Temple and Lehmann bounds for a donor with a Gaussian central cell in the p wave

In the continuum in three dimensions, H = −½∇² + V(r) in atomic units, with V(r) = −1/r − 0.5e^(−4r²). Bound the lowest level E with ℓ = 1, using N-term polynomials in r times r² e^(−0.5r) or in r² times r² e^(−0.05r²) as reduced radial functions. Errors are relative to the binding energy.

Bounds are rounded outwards (lower ones down, upper ones up), and Temple's parameter ρ is rounded down. Errors and the gap come from the printed numbers.

Temple's bound, E ≥ ⟨H⟩ − σ²/(ρ − ⟨H⟩) with σ² = ⟨H²⟩ − ⟨H⟩², follows from (H − E)(H − ρ) ≥ 0. It needs a ρ above ⟨H⟩ and no higher than the rest of this sector's spectrum. Interval arithmetic shows V ≥ −1.11/r. That Coulomb potential, a constant plus ½[−b/r] with b = 2.22, adds ½[−b²/(2n + 4)²] to that constant for n nodes. It therefore has its second level at ½[−(2.22/6)²] ≈ −0.06845, so take ρ = −0.06845. For reference, node counting gives −0.125215870 < E < −0.125215869. The tables give the N-term Ritz upper bound, that state's variance and Temple bound, and Lehmann's lower bound. Brackets give errors from the middle of the node count's interval.

For u = r² e^(−0.5r), Hu/u = −0.125 − 0.5e^(−4r²). ⟨e^(−4r²)⟩ ≈ 0.000419775, so ⟨H⟩ ≈ −0.125209888. The square is 0.015625 + 0.125e^(−4r²) + 0.25e^(−8r²), so ⟨H²⟩ ≈ 0.0156250000 + 0.0000524719 + 0.0000227975 ≈ 0.015700269 and σ² ≈ 0.000022753. Temple subtracts 0.000022753/0.056760 ≈ 0.0004009.
With u normalized and ru added, the matrices of 1, H and H² are S ≈ [[1, 5], [5, 30]], H ≈ [[−0.12521, −0.625146], [−0.625146, −3.25011]] and G ≈ [[0.0157003, 0.078757], [0.078757, 0.427812]]. From the unrounded entries, Ritz's equation is λ² + 0.150989891λ + 0.00322774813 ≈ 0. Lehmann's bound, the best Temple bound in the span, is the root below ρ of det(G − ρH − λ(H − ρS)), here λ² + 0.0134233039λ − 0.0140766136 ≈ 0.
N | Ritz | its σ² | its Temple bound | Lehmann
1 | −0.1252098 (0.0048%) | 0.0000228 | −0.12562 (0.32%) | −0.12562 (0.32%)
2 | −0.1252115 (0.0035%) | 0.0000213 | −0.12559 (0.30%) | −0.12555 (0.27%)
3 | −0.1252123 (0.0029%) | 0.0000192 | −0.12556 (0.27%) | −0.12548 (0.21%)
4 | −0.1252131 (0.0022%) | 0.0000165 | −0.12551 (0.23%) | −0.12543 (0.17%)
6 | −0.1252142 (0.0013%) | 0.0000105 | −0.12540 (0.15%) | −0.12533 (0.091%)
8 | −0.12521507 (0.00064%) | 5.61×10⁻⁶ | −0.125314 (0.078%) | −0.125276 (0.048%)
At N = 8 (2.4 s), the Ritz state's innermost 1% of probability carries 91% of σ², and its outermost 1% carries under 1%. The node count's ρ = −0.0557 would take Lehmann's bound to −0.125256 (0.032%).

For u = r² e^(−0.05r²), Hu/u = −1/r + 0.25 − 0.005r² − 0.5e^(−4r²). ⟨1/r⟩ = 2√10/(15√π) ≈ 0.2378832, ⟨r²⟩ = 25 and ⟨e^(−4r²)⟩ = √41/68921 ≈ 0.00009290527, so ⟨H⟩ ≈ −0.112930. The square is 1/r² − 0.5/r + 0.0625 + 0.01r − 0.0025r² + 0.000025r⁴ + e^(−4r²)/r − 0.25e^(−4r²) + 0.005r²e^(−4r²) + 0.25e^(−8r²), so ⟨H²⟩ ≈ 0.0666667 − 0.1189416 + 0.0625000 + 0.0475766 − 0.0625000 + 0.0218750 + 0.0001415 − 0.0000232 + 0.0000003 + 0.0000042 ≈ 0.0172995 and σ² ≈ 0.004546. Temple subtracts 0.004546/0.04448 ≈ 0.1022.
Adding r²u gives S ≈ [[1, 25], [25, 875]], H ≈ [[−0.11293, −2.88269], [−2.88269, −70.855]] and G ≈ [[0.0172995, 0.396008], [0.396008, 11.6026]]. From the unrounded entries, Ritz's equation is λ² + 0.102135λ − 0.00123316 ≈ 0. Lehmann's is λ² + 0.0681083λ − 0.0284176 ≈ 0.
N | Ritz | its σ² | its Temple bound | Lehmann
1 | −0.1129 (9.8%) | 0.00455 | −0.216 (73%) | −0.216 (73%)
2 | −0.113 (9.8%) | 0.00437 | −0.212 (69%) | −0.207 (65%)
3 | −0.1214 (3.0%) | 0.00304 | −0.179 (43%) | −0.163 (30%)
4 | −0.1215 (3.0%) | 0.00306 | −0.180 (44%) | −0.162 (29%)
6 | −0.1234 (1.5%) | 0.00248 | −0.169 (35%) | −0.151 (21%)
8 | −0.1241 (0.89%) | 0.00210 | −0.162 (29%) | −0.146 (17%)
At N = 8 (0.1 s), the Ritz state's innermost 1% of probability carries 75% of σ², and its outermost 1% carries 1%.

With ρ = −0.06845, the tables give at best −0.125276 ≤ E ≤ −0.12521507, a gap of 0.049%.